Heat-bath dynamics of the paths of a 3-state Markov chain

A doubly infinite sequence of the letters a, b, c is a stationary Markov chain, whose transition matrix is [[1,2,0], [1,0,2], [0,3,0]]/3. At rate 1 each site is redrawn given all the others. Bound the generator's gap Δ in equilibrium.

All bounds are rounded outwards (lower ones down, upper ones up). The factor after “at least” comes from the printed bounds, and is rounded down.

Minus the generator is H = Σhᵢ, with projectors hᵢ = 1 − (conditional average over site i). In each context, with a dot for that site, the odds of a:b:c are
1:2:0 in a·a
1:0:3 in b·b
Elsewhere its value is forced.
The moves connect all fillings of 4 or more sites, so only constants are invariant.

H² is H plus anticommutators, and only nearby ones can be negative. They obey {hᵢ,hⱼ} ≥ −c(hᵢ + hⱼ), with c the largest canonical correlation below 1 between the two sites, given the rest. The leading cases, one for each nonzero value:
context | joint weights | c²
a··a | [[1,2,0], [2,0,0], [0,0,0]] | 4²/(3·2·3·2) = 4/9
a··b | [[1,0,0], [2,0,6], [0,0,0]] | 6²/(1·8·3·6) = 1/4
So c ≤ 2/3: H² ≥ (1 − 2c)H has coefficient −1/3 and fails.

The transfer matrix on a, b, c is [[1,2,0], [1,0,2], [0,3,0]]/3. From (x − 1)(9x² + 6x − 2) = 0 its top eigenvalue is 1, with left vector (3, 6, 4) and right (1, 1, 1). So P(aa) = 1/13, P(ab) = 2/13, P(ba) = 2/13, P(bc) = 4/13, P(cb) = 4/13.

Upper bounds. A test function Σₓe^(ikx)uₓ gives Δ ≤ f/S, its Dirichlet form over its variance, per site. Below, [w] is 1 where the string w occurs and 0 elsewhere. For u = [b] at k = π, f sums probability × rate × |change|² over one direction of each move that contributes: a(b→a)a 2/39 × 1/3 × 1. S is the Fourier sum of the covariances at all distances. The best few distinct bounds from each length of string, with k the best multiple of π/2 or π/3 for each u:
u | mean | covariance at distance 0, 1, … | k | S | f | Δ ≤
[b] | 6/13 | 42/169, −36/169, 100/507 | π | 66/13 | 2/117 | 1/297
[c] | 4/13 | 36/169, −16/169, 56/507 | π | 36/13 | 1/13 | 1/36
[a] − [b] | −3/13 | 108/169, −48/169, 56/169 | π | 108/13 | 17/117 | 17/972
[b] − [c] | 2/13 | 126/169, −108/169, 100/169 | π | 198/13 | 11/117 | 1/162
[ab] | 2/13 | 22/169, −4/169, 16/1521 | π | 6/13 | 11/117 | 11/54
[bc] | 4/13 | 36/169, −16/169, 56/507 | π | 36/13 | 1/13 | 1/36
[bcb] | 4/13 | 36/169, −16/169, 56/507 | π | 36/13 | 1/13 | 1/36
[cbc] | 8/39 | 248/1521, −64/1521, 16/169 | π | 184/117 | 20/117 | 5/46
Optimizing u on 2, 3, 4, 5, 6 sites (2, 4, 7, 13, 23 parameters, 0.03 s) gives Δ ≤ 0.00302, 0.00223, 0.00202, 0.00191, 0.00184 at k = π.

Lower bounds. Let εₘ be the least nonzero level of m consecutive terms with the worst fixed boundary. Terms more than 1 apart commute, so their products are ≥ 0, and ‖h‖ ≤ 1. Squaring the block and adding its translates, as Knabe did, then gives Δ ≥ (mεₘ − 1)/(m − 1), which no length below makes positive. A semidefinite program also looks for a γ for which H² − γH splits into positive m-term pieces and positive distant products, so Δ ≥ γ.
m | largest matrix | εₘ ≥ | that boundary | unknowns in the program | γ | seconds
2 | 3 | 1/3 | a…a | 2 | fails (≈ −0.33) | 0.01
3 | 6 | 1/6 | a…b | 11 | fails (≈ −0.16) | 0.02
4 | 10 | 0.0592 | a…a | 44 | fails (≈ −0.15) | 0.03
5 | 19 | 0.0468 | a…a | 159 | fails (≈ −0.051) | 0.05
6 | 33 | 0.0234 | a…a | 546 | fails (≈ −0.015) | 0.1
7 | 61 | 0.0205 | a…a | 1829 | fails (≈ −0.0035) | 2
8 | 108 | 0.0136 | a…a | 6042 | none | 45
9 | 197 | 0.0126 | a…a | – | not run | 0.1

So Δ ≤ 0.00184, and none of these lower bounds is positive. The level ε₉ exceeds Δ by a factor of at least 6.8.